Ground-state bootstrap of an anharmonic well in a magnetic field

A spinless particle of unit mass and charge moves in ℝ², with ħ = 1, in a uniform field B = 3 across the plane. H = ½(p − A)² + V, with A = ½B(−y, x) and
  V = 3(x² + y²) + 0.25(x² + y²)² − 0.5x²y².
Bound the ground energy E₀ on both sides.

Bounds, including those on V and trial energies, are rounded outwards (lower ones down, upper ones up). Widths, growth factors and percentages come from the printed numbers, and keep two significant digits.

Expanded,
  H = 0.5p_x² + 0.5p_y² − 1.5xp_y + 1.5yp_x + 0.25x⁴ + 0.25y⁴ + 4.125x² + 4.125y².
Means are averaged over the symmetries (x, y) → (−x, −y); y → −y with complex conjugation; (x, y) → (y, −x). The equations of motion are
  i[H, x] = p_x + 1.5y
  i[H, y] = p_y − 1.5x
  i[H, p_x] = 1.5p_y − x³ − 8.25x
  i[H, p_y] = −1.5p_x − y³ − 8.25y
and stationarity gives
  O = xp_x: ⟨p_x²⟩ + 1.5⟨xp_y⟩ + 1.5⟨yp_x⟩ − ⟨x⁴⟩ − 8.25⟨x²⟩ = 0
  O = yp_y: ⟨p_y²⟩ − 1.5⟨xp_y⟩ − 1.5⟨yp_x⟩ − ⟨y⁴⟩ − 8.25⟨y²⟩ = 0
No operator lowers the ground energy, so ⟨O†[H, O]⟩ ≥ 0:
  O = x − iy: −⟨xp_y⟩ + ⟨yp_x⟩ + 1.5⟨x²⟩ + 1.5⟨y²⟩ + 1 ≥ 0
  O = p_x + ip_y: −1.5⟨p_x²⟩ − 1.5⟨p_y²⟩ + ⟨x³p_y⟩ − ⟨y³p_x⟩ + 8.25⟨xp_y⟩ − 8.25⟨yp_x⟩ + 1.5⟨x²⟩ + 1.5⟨y²⟩ + 8.25 ≥ 0
  O = p_x − ip_y: 1.5⟨p_x²⟩ + 1.5⟨p_y²⟩ − ⟨x³p_y⟩ + ⟨y³p_x⟩ − 8.25⟨xp_y⟩ + 8.25⟨yp_x⟩ + 1.5⟨x²⟩ + 1.5⟨y²⟩ + 8.25 ≥ 0
  O = p_x − ix: −⟨p_x²⟩ + 1.5⟨xp_y⟩ − 1.5⟨yp_x⟩ − ⟨x⁴⟩ − 6.75⟨x²⟩ + 4.625 ≥ 0
  O = p_y − iy: −⟨p_y²⟩ + 1.5⟨xp_y⟩ − 1.5⟨yp_x⟩ − ⟨y⁴⟩ − 6.75⟨y²⟩ + 4.625 ≥ 0

The lowest Landau level and V ≥ −0.001, which a sum of squares proves, give E₀ ≥ 1.499. With mixed moments, H equals 2.87 + Σ v†Gv, where the positive pivots of G's Gaussian elimination show that it is a sum of squares:
  v = (y², x², 1), G = [0.25, 0, −0.0425; 0, 0.25, −0.0425; −0.0425, −0.0425, 0.03], pivots ≈ 0.25, 0.25, 0.016
    v†Gv = 0.25x⁴ + 0.25y⁴ − 0.085x² − 0.085y² + 0.03
  v = (p_y, ip_x, iy, x), G = [0.5, −0.258, −1.45, −0.75; −0.258, 0.5, 0.75, 1.45; −1.45, 0.75, 4.21, 2.18; −0.75, 1.45, 2.18, 4.21], pivots ≈ 0.50, 0.37, 0.0050, 0.0050
    v†Gv = 0.5p_x² + 0.5p_y² − 1.5xp_y + 1.5yp_x + 4.21x² + 4.21y² − 2.9
So E₀ ≥ 2.87.

By themselves, squares O†O with O above weight 2 add nothing, since their leading terms can't cancel. They count in the rows that impose both ⟨O†O⟩ ≥ 0 and ⟨O†[H, O]⟩ ≥ 0. The weights are 1 for x and y and 2 for each momentum. The table has the least and greatest ⟨H⟩ that the constraints allow, for all O up to a weight, from exactly checked semidefinite duals. The width between them is relative to E₀ − min V ≈ 2.92.

constraints | free moments | lower | upper | width | seconds
squares only | 5 | 2.887 | none | — | 0.02
both, weight 2 | 5 | 2.887 | 2.949 | 0.021 | 0.03
both, weight 3 | 10 | 2.9161621 | 2.91648 | 1.1×10⁻⁴ | 0.05
both, weight 4 | 16 | 2.91616694 | 2.91616705 | 3.8×10⁻⁸ | 0.1

A trial state with 46 oscillator states a mode gives E₀ ≤ 2.91616695. With constraints left out at weight 3, each bound's distance from the opposite end of the best interval, [2.91616694, 2.91616695], grows by the factor in brackets:

restriction | lower | upper
momenta appear in no product | 2.91596 (×43) | 2.949 (×100)
no O above weight 2 mixes variables | 2.916136 (×6.4) | 2.91662 (×1.4)
⟨O†[H, O]⟩ ≥ 0 only to weight 2, stationarity kept | 2.887 (×6000) | 2.949 (×100)
⟨O†O⟩ only to weight 2 | 2.887 (×6000) | 2.949 (×100)

With ⟨H⟩ at most the trial state's energy, the constraints bound other means, beside uncertified values.

mean of | certified at weight 3 | an optimum with squares only
L = xp_y − yp_x | [0.000026, 0.000038] | 0 within 10⁻⁴
x² + y² | [0.33804, 0.33806] | 0.34
(x² + y²)² | [0.22695, 0.22712] | 0.12

The trial states (x + iy)ᵐ exp(−(x² + y²)/4v) have energies
  m = 0: 0.25/v + 8.25v + 1.5v² ≤ 2.91644 at v = 0.17
  m = 1: 0.5/v − 1.5 + 16.5v + 4.5v² ≤ 4.377 at v = 0.17
At B = 0, weight 3 and a trial state put the ground energy in [2.508680, 2.508691], so the diamagnetic shift is in [0.4074759, 0.4074870]. Keeping the zero-field state adds B²⟨x² + y²⟩/8 ≈ 0.4387, which is 7.7% above the shift's upper bound. In other fields, at weight 3, with ⟨xp_y − yp_x⟩ in [−0.0001, 0.0002] in each:

B | E₀
1.5 | [2.61619, 2.61666]
4.5 | [3.35914, 3.35935]
6 | [3.89760, 3.89773]